¹⁸⁶Pb in the i13/2–p3/2–f5/2–p1/2 shell model with a surface delta force, spin 0

¹⁸⁶Pb is modelled as four neutrons outside an inert ¹⁸²Pb core, in the finite basis of the orbits 0i13/2, 2p3/2, 1f5/2 and 2p1/2 at ε = 0, 0.7, 1 and 1.6 MeV. They interact only through the surface delta force −4πA δ(Ω₁₂), with all radial integrals set to 1 and A = 0.1 MeV. Bound E, the lowest of the 23 levels with spin I = 0 and either parity.

Bounds are rounded outwards (lower ones down, upper ones up). Gaps come from the printed numbers.

Some diagonal elements of the interaction V, in MeV:
i13/2–i13/2, J = 0, 2, 4, 6, 8, 10, 12: −0.70, −0.17, −0.09, −0.06, −0.04, −0.03, −0.02
i13/2–p3/2, J = 5…8: −0.18, 0, −0.06, 0
i13/2–f5/2, J = 4…9: 0, −0.03, 0, −0.06, 0, −0.16
p3/2–p3/2, J = 0, 2: −0.20, −0.04
p3/2–f5/2, J = 1…4: 0, −0.03, 0, −0.11
f5/2–f5/2, J = 0, 2, 4: −0.30, −0.07, −0.03
Between J = 0 pairs in i13/2, p3/2, f5/2, p1/2, V ≈ [−0.70, −0.37, −0.46, −0.26; −0.37, −0.20, −0.24, −0.14; −0.46, −0.24, −0.30, −0.17; −0.26, −0.14, −0.17, −0.10].

Average over all determinants of (i13/2)⁴. Pair counts times means of the unrounded V are 6·(−0.054) for i13/2–i13/2. With Σε = 0, this centroid, taken without regard to spin, is −0.32.

H is the sum over 6 pairs of V + (ε₁ + ε₂)/3, whose lowest eigenvalues are at least −1.075 (J = 0⁺), −0.267 (J = 2⁺), −0.118 (J = 4⁺) and −0.061 (J = 6⁺). So E ≥ 6·(−1.075) ≥ −6.45. By Yang's bound one pair state holds at most 4·24/(2·26) = 24/13 pairs, so filling the multiplets gives E ≥ (24/13)·(−1.075) + (54/13)·(−0.267) ≥ −3.10.

Minimizing ⟨H⟩ over two-body density matrices that obey necessary conditions gives a lower bound. Coupled to good angular momentum, the matrix has 67 entries, with ⟨I²⟩ = 0. D, Q and G require ⟨O†O⟩ ≥ 0 for O = aa, a†a† and a†a, and T1 and T2 require ⟨O†O + OO†⟩ ≥ 0 for a†a†a† and a†a†a, in blocks labelled by the rank and parity of O. Where a row's optimum clearly violates a block not yet imposed, one is named.
conditions | blocks, largest size | E ≥ | gap | violated eigenvalue | time
D | 15, 6 | −4.2918 | 175% | G(5⁺): −0.26 | 40 ms
DQ | 30, 6 | −4.2918 | 175% | G(5⁺): −0.26 | 60 ms
DG | 35, 9 | −1.7713 | 0.57% | T2(15/2⁺): −0.0026 | 0.1 s
DQG | 50, 9 | −1.7713 | 0.57% | T2(15/2⁺): −0.0026 | 0.2 s
+T1 | 80, 16 | −1.7713 | 0.57% | T2(15/2⁺): −0.0026 | 0.4 s
+T2 | 115, 50 | −1.7641 | 0.069% | – | 2 s
From above, seniority 0 (9 states, 8 ms) gives −1.7618 and diagonalization in the better parity sector (534 states, 40 ms) gives −1.7631. So −1.7641 ≤ E ≤ −1.7631 MeV, with the lower bound from the +T2 row, whose own certificate isn't printed. Gaps to that upper bound are shares of 1.4431 MeV, the trial state's gain below the centroid.

Of DQG's 20 G blocks, these matter most. Listed, from unrounded values, are the lowest eigenvalue at the DQ optimum, the MeV lost if the block is dropped, its squares' value in the trial state, and the main transitions in its leading square (where that is well determined).
block | eigenvalue | loss | value | transitions
(9⁺) | −0.15 | 0.046 | <0.001 | 100% i13/2→i13/2
(1⁺) | −0.23 | 0.030 | <0.001 | –
(3⁺) | −0.24 | 0.014 | <0.001 | 30% f5/2→f5/2, 29% p1/2→f5/2, 14% f5/2→p1/2

The orbits' occupations (uncertified), and the number of pairs in the fullest J = 0 state:
optimum | i13/2 | p3/2 | f5/2 | p1/2 | pairs
DQ | 2.94 | 0.47 | 0.48 | 0.11 | 4.09
DQG | 3.66 | 0.16 | 0.15 | 0.03 | 1.75
+T1 | 3.66 | 0.16 | 0.15 | 0.03 | 1.75
+T2 | 3.66 | 0.16 | 0.15 | 0.02 | 1.76
seniority 0 | 3.66 | 0.16 | 0.15 | 0.02 | 1.76
diagonalization | 3.66 | 0.16 | 0.15 | 0.02 | 1.76

The lowest level of each of these spins, with the same H, has these two lower bounds and upper bound:
I | DQG | +T2 | E ≤
0 | −1.78 | −1.77 | −1.76
2 | −1.77 | −1.75 | −1.06
4 | −1.74 | −1.71 | −0.96
6 | −1.70 | −1.63 | −0.91
8 | −1.64 | −1.53 | −0.90
10 | −1.56 | −1.40 | −0.88
Above the I = 0 level, I = 2 lies at 0.01 to 0.71, I = 4 lies at 0.05 to 0.81 and I = 6 lies at 0.13 to 0.86 MeV, and I = 8 and 10 lie above it too.